An electron in a layer with image forces and an electric field: local-energy bounds

In effective atomic units, H = −½ d²/dz² − 0.25/z − 0.1z acts in the 1D continuum region 0 < z < 4, with ψ = 0 on both walls. The 1/z term is the attraction to an image charge. The electric force is 0.1, towards the right wall. Bound E, the lowest level, from both sides.

Bounds, including intermediate ones, are rounded outwards (lower ones down, upper ones up). Gaps and shortfalls come from the printed numbers.

The term −0.1z is at least −0.4. Removing the wall at z = 4 lowers every level, to the Coulomb level n = 1, so E ≥ −0.25²/(2·1²) − 0.4 ≥ −0.4313. A share 0.32 of the kinetic energy holds −0.25/z above its level n = 1, −0.03125/0.32. The other 0.68 sees the empty cavity, whose lowest level exceeds 0.3084, so E ≥ 0.68·0.3084 − 0.03125/0.32 − 0.4 ≥ −0.2880. The tangent 0.25/z ≤ (3/32)/z² + 1/6 turns the empty cavity's Bessel order 1/2 into 1/4. That function's first positive zero exceeds 2.78, so E ≥ 2.78²/32 − 1/6 − 0.4 ≥ −0.3252.

Put z = 4x and write ψ = f(x). On 0 < x < 1,
  Hf = [−5x f″ − (10 + 64x²)f]/(160x).
The boundary conditions are f(0) = 0 and f(1) = 0. If f > 0 inside, E lies between the extremes of the local energy e = Hf/f (Barta). For e to stay finite, f needs f″(0) = −2f′(0) and f″(1) = 0.

Degree 4 allows:
  f = x(1 − x)(3 − x²) = 3x − 3x² − x³ + x⁴,
  f′ = 3 − 6x − 3x² + 4x³,
  f″ = −6 − 6x + 12x²,
  160x·Hf = 60x² − 242x³ + 182x⁴ + 64x⁵ − 64x⁶,
  e = (30 − 91x + 32x³)/(240 − 80x²).
Expand both polynomials in x^j(1 − x)^(3 − j):
j | numerator | denominator | ratio
0 | 30 | 240 | 0.125
1 | −1 | 720 | −0.001
2 | −92 | 640 | −0.144
3 | −29 | 160 | −0.181
The denominators are positive, so f has no other zero and e is a weighted mean of the ratios. Rows 3 and 0, rounded outwards, prove −0.182 ≤ E ≤ 0.125.

Degree 8 does better:
  f = x(1 − x)(24 + 14x² − 17x³ + x⁴ − 4x⁵ + 3x⁶) = 24x − 24x² + 14x³ − 31x⁴ + 18x⁵ − 5x⁶ + 7x⁷ − 3x⁸,
  f′ = 24 − 48x + 42x² − 124x³ + 90x⁴ − 30x⁵ + 49x⁶ − 24x⁷,
  f″ = −48 + 84x − 372x² + 360x³ − 150x⁴ + 294x⁵ − 168x⁶,
  160x·Hf = −180x² + 184x³ + 46x⁴ − 326x⁵ + 564x⁶ − 382x⁷ + 350x⁸ − 448x⁹ + 192x¹⁰,
  e = (−90 + 2x + 25x² − 138x³ + 144x⁴ − 47x⁵ + 128x⁶ − 96x⁷)/(1920 + 1120x² − 1360x³ + 80x⁴ − 320x⁵ + 240x⁶).
Expand both polynomials in x^j(1 − x)^(7 − j):
j | numerator | denominator | ratio
0 | −90 | 1920 | −0.04688
1 | −628 | 13440 | −0.04673
2 | −1853 | 41440 | −0.04472
3 | −3133 | 71440 | −0.04385
4 | −3268 | 73040 | −0.04474
5 | −2053 | 43280 | −0.04744
6 | −579 | 13440 | −0.04308
7 | −72 | 1680 | −0.04286
Rows 5 and 7, rounded outwards, prove −0.04744 ≤ E ≤ −0.04285.

The next level is Δ ≈ 0.881 higher. Polynomials fitted to flatten e about a numerical solution's energy, checked exactly, give:
degree | lower | upper | gap/Δ | seconds
6 | −0.056 | −0.035 | 0.024 | 0.008
8 | −0.04533 | −0.04481 | 5.9e-4 | 0.01
10 | −0.045071 | −0.045057 | 1.6e-5 | 0.01
12 | −0.04506424 | −0.04506394 | 3.4e-7 | 0.02

At E ≈ −0.04506 the eigenfunction's series begins x − x² + 0.574x³ − 1.28x⁴ + 0.810x⁵, and f/24 begins x − x² + 0.583x³ − 1.29x⁴ + 0.75x⁵. The printed f of degree 8 has ⟨z⟩ ≈ 1.996, against 1.996 for the eigenfunction (both uncertified). Its bounds are 0.0052 Δ apart, while its mean energy is only 1.2e-7 Δ above E (from unrounded values). The comparison bounds fall short of the best upper bound by 0.44 Δ (free atom), 0.28 Δ (shared kinetic energy) and 0.32 Δ (inverse-square tangent).

The lowest level of H + gz is concave in g, with slope ⟨z⟩. Local-energy bounds put it above −0.02517 at g = 0.01, above −0.06509 at g = −0.01 and below −0.04506 at g = 0. The two chords give 1.989 ≤ ⟨z⟩ ≤ 2.003.